Five s and d bosons between the O(6) and SU(3) limits: the lowest L = 2 level

In the interacting boson model of a nucleus, five bosons occupy one s and five d states. With n_d the number of d bosons, d̃_m = (−1)^m d_(−m) and T_k = [d† × d̃] coupled to rank k,
H = −Q·Q, Q = d†s + s†d̃ − 0.2 (√7/2) T₂,
in units of the quadrupole strength. Bound E, the lowest energy with angular momentum L = 2.

After allowing for any numerical error, bounds are rounded outwards (lower ones down, upper ones up), and gaps come from the printed numbers. In the pair matrices, diagonal elements are rounded down, and the others away from zero.

Q = 0.8 Q′ + 0.2 Q″ mixes generators of O(6) and SU(3), so Q·Q = 0.8 Q′·Q′ + 0.2 Q″·Q″ − 0.28 T₂·T₂. In the labels σ of O(6) and τ of O(5), Q′·Q′ = σ(σ + 4) − τ(τ + 3), while Q″·Q″ = C/2 − 3L(L + 1)/8 with the SU(3) Casimir C = λ² + μ² + λμ + 3λ + 3μ, and T₂·T₂ = [4n_d(n_d + 5) − 4τ(τ + 3) + L(L + 1)]/14. So at L = 2, H = f − 0.8 σ(σ + 4) − 0.1 C, with f = 0.4 n_d + 0.08 n_d² + 0.72 τ(τ + 3) + 0.57, and E is at least the sum of the parts' minima. This L allows τ = 1, 2, 4, 5 with n_d = τ, τ + 2, …, and f is least at n_d = 1, τ = 1. With σ ≤ 5 and C ≤ 10·13 (at λ = 10, μ = 0), E ≥ 3.93 − 36 − 13 ≥ −45.07. The first two parts both conserve τ, and together are tridiagonal in n_d, since σ(σ + 4) = 5·9 − P†P with P = d̃·d̃ − s². At τ = 1 the diagonal is (−22.47, −17.83, 0.25) and the off-diagonal −0.8·(√168, √72), with no eigenvalue below −31.37. Next, τ = 2 has none below −26.70, τ = 4 none below −12.39 and τ = 5 none below −2.63. So E ≥ −31.37 − 13 ≥ −44.37.

H is also a sum over 10 pairs, once one-body terms are shared among 4 partners. On the pair states (s², d²) of spin 0, (sd, d²) of spin 2 and d² of spin 4, the pair Hamiltonian, rounded so that its lowest eigenvalues can only fall, is [−2.5, −4.4722; −4.4722, −0.675], [−3.5175, 0.7484; 0.7484, −0.505] and −0.575, with lowest eigenvalues ≥ −6.1519, −3.6932 and −0.575. So E ≥ 10·(−6.1519) ≥ −61.52. Fixing ⟨L·L⟩ = 6 gives −47.69. That optimum is no state, since its unrounded moments give ⟨|d†s − s†d̃|²⟩ ≈ −13 and ⟨T₃·T₃⟩ ≈ −2.1.

Squares of one-body operators can't be negative, so they can be subtracted from H first, as can any multiple of L·L − 6, which vanishes in this sector. The best choice, rounded, is O₁†·O₁ + 0.4 T₃·T₃ + 0.33 (L·L − 6), with O₁ = −0.2 d†s + 0.5 s†d̃. The pair matrices become [−2.402, −4.025; −4.025, 3.208], [−4.357, 0.7484; 0.7484, −0.362] and −4.492, with lowest eigenvalues ≥ −4.503, −4.4926 and −4.492. So E ≥ 10·(−4.503) ≥ −45.03. Unrounded, the bound is −44.89. Reoptimized, it falls to −45.20 without the squares of rank 2 and −44.92 without T₃·T₃, while any other one kind can be left out to these digits.

The lowest L = 2 states of the three symmetry limits, and diagonalization (25 states), give upper bounds. The relaxations' moments are uncertified.
source | bound on E | ⟨n_d⟩ | ⟨n_d²⟩ | ⟨Q·Q⟩
U(5) vibrator | ≤ −29.06 | 1.00 | 1.00 | 29.07
O(6) γ-soft rotor | ≤ −41.25 | 2.00 | 5.20 | 41.25
SU(3) rotor | ≤ −38.30 | 3.07 | 10.69 | 38.30
diagonalization | ≤ −42.34 | 2.13 | 5.78 | 42.34
with squares (30 ms) | ≥ −44.89 | 1.99 | 6.57 | 44.88
pairs and L·L (30 ms) | ≥ −47.69 | 2.00 | 9.98 | 47.69
So −44.37 ≤ E ≤ −42.34, with the lower bound from the tridiagonal matrices. Relative to the quadrupole energy 42.34, the gaps are 6.4% for the separate Casimirs, 4.8% for the tridiagonal bound, 13% for pairs with ⟨L·L⟩ fixed and 6.0% with squares. Those last two fix only the mean of L·L, and mixing 3/55 of the true L = 10 level into the L = 0 one meets that at the energy (3/55)·(−5.75) + (52/55)·(−45.86) ≈ −43.67, which no positivity condition could exclude.

Two lower bounds and the upper bound, for even L up to 8:
L | tridiagonal | with squares | E ≤
0 | −48.03 | −46.69 | −45.86
2 | −44.37 | −44.89 | −42.34
4 | −38.37 | −39.84 | −36.39
6 | −29.98 | −31.83 | −28.23
8 | −19.12 | −20.82 | −18.00
E(2) − E(0) lies between 1.49 and 4.35, and the ratio [E(4) − E(0)]/[E(2) − E(0)] between 1.91 and 6.36.